The ground-state spin of Fe₇ as a sulfide-bridged trigonal prism with one end capped

Sites 1, 5, 6, 7 are Fe²⁺ (s = 2); sites 2, 3, 4 are Fe³⁺ (s = 5/2). H = Σ J Sᵢ·Sⱼ over 12 bonds (model values, cm⁻¹):
J = 400 on 2–3, 2–4, 3–4
J = 200 on 1–2, 1–3, 1–4
J = 150 on 5–6, 5–7, 6–7
J = 100 on 2–5, 3–6, 4–7
Without diagonalizing, which total spin from 1/2 to 31/2 has the least energy E(S)? M is the total Sᶻ.

Bounds are rounded outwards (lower ones down, upper ones up). Differences and the percentage come from the printed bounds.

Lieb–Mattis fails on the loop 1–2–3–1, with its 3 antiferromagnetic bonds. A best collinear state turns 3, 4, 5 down and frustrates 1–2, 3–4, 6–7, for an energy −13800 + 2×4100 = −5600 and |M| = 3/2.

S(A) sums the spins on the sites A, and a ⊗ b → c gives the sizes of two spins and of their sum. In a coupled state Sᵢ acts as gᵢS(A) (projection theorem), with g = 1 at first. Joining A to B adds the energy K times the product S(A)·S(B), where K = Σ J gᵢgⱼ over the bonds between them:
  S₅ with S₆, 2 ⊗ 2 → 3: product (12 − 6 − 6)/2 = 0, K = 150, energy 0; g scales by 1/2 and 1/2.
  S₂ with S₃, 5/2 ⊗ 5/2 → 4: product (20 − 8.75 − 8.75)/2 = 1.25, K = 400, energy 500; g scales by 1/2 and 1/2.
  S₁ with S(5,6), 2 ⊗ 3 → 5: product (30 − 6 − 12)/2 = 6, K = 0, energy 0; g scales by (6 + 6)/30 = 2/5 and 3/5.
  S(2,3) with S₇, 4 ⊗ 2 → 6: product (42 − 20 − 6)/2 = 8, K = 0, energy 0; g scales by (20 + 8)/42 = 2/3 and 1/3.
  S(2,3,7) with S₄, 6 ⊗ 5/2 → 7/2: product (15.75 − 42 − 8.75)/2 = −17.5, K = 2×400×(1/3) + 100×(1/3) = 300, energy −5250; g scales by (42 − 17.5)/15.75 = 14/9 and −5/9.
  S(1,5,6) with S(2,3,4,7), 5 ⊗ 7/2 → 3/2: product (3.75 − 30 − 15.75)/2 = −21, K = 2×200×(2/5)×(14/27) + 200×(−5/9)×(2/5) + 2×100×(3/10)×(14/27) + 2×150×(3/10)×(14/27) = 3140/27, energy −21980/9.
So min E ≤ 500 − 5250 − 21980/9 = −64730/9, with S = 3/2. A matrix-product state certifies E(3/2) ≤ −7912.3. Any sector with a lower bound above that is out.

Split H − 600M into solvable pieces, whose minima add up to a lower bound. M′ is a piece's own M:
  100 S₂·S₅ − 150M′ is least at 5/2 ⊗ 2 → 1/2: 100×(−7) − 150×(1/2) = −775; likewise S₃·S₆ and S₄·S₇
  100 S(2,3,4)² is least at spin 1/2: 100×0.75 = 75
  75 S(5,6,7)² − 450M′ is least at spin 2: 75×6 − 450×2 = −450
  100 S(1,2,3,4)² − 450M′ is least at spin 3/2: 100×3.75 − 450×(3/2) = −300
Bonds in several pieces get their full J: 2×200 = 400 on 2–3 (and bonds equivalent by symmetry). The pieces' fields total 450 on 1; 450 + 150 = 600 on 2…7. The field missing on single spins costs at most 150×2 = 300. Subtract the squares' s(s+1) terms, 7200. The sum is −3×775 + 75 − 450 − 300 − 300 − 7200 = −10500, so at M = S, E(S) ≥ −10500 + 600S. That reaches −7912.3 at S ≈ 4.31, and excludes S ≥ 9/2.

A moment bound minimizes ⟨H⟩ requiring only ⟨O†O⟩ ≥ 0 for spin polynomials O of a given degree (at degree 3, scalars and vectors on connected sites), and that S² acts as S(S+1) in the moments used. Optimality adds two facts about a sector's lowest state: ⟨[H, Sᵢ·Sⱼ×Sₖ]⟩ = 0, and ⟨[O, [H, O]]⟩ ≥ 0 for O = Σ c Sᵢ·Sⱼ. Certified bounds on E(S) (costs are for S = 3/2), with a dash where one wasn't run:
S | multiplets | degree 1 (6 moments, <0.1 s) ≥ | degree 2 (56, <0.1 s) ≥ | + optimality (56, 0.1 s) ≥ | + degree 3 (286, 0.3 s) ≥ | trial ≤
1/2 | 674 | −9029.7 | −8030.3 | −7987.0 | −7879.6 | −7860.8
3/2 | 1250 | −9043.8 | −8076.4 | −8034.2 | −7930.2 | −7912.3
5/2 | 1650 | −8901.6 | −7936.9 | −7890.7 | −7787.9 | −7763.8
7/2 | 1835 | −8610.3 | −7603.8 | – | – | –
The spins not listed are already excluded.

Degree 1 removes none; degree 2 removes S = 7/2; optimality removes S = 5/2; degree 3 removes S = 1/2. E(3/2) is enclosed to 17.9 cm⁻¹ (0.23% of 7912.3). So the ground state has S = 3/2, as the collinear state suggests. The lowest level of another spin lies between −7879.6 + 7912.3 = 32.7 and −7860.8 + 7930.2 = 69.4 cm⁻¹ higher.

Uncertified mean ⟨Sᶻᵢ⟩ at M = S = 3/2 in the last relaxation (trial state in brackets): 1.72 (1.73) on {1}, −0.22 (−0.22) on {2,3,4}, 0.15 (0.14) on {5,6,7}. Over all sites they add up to M, apart from rounding.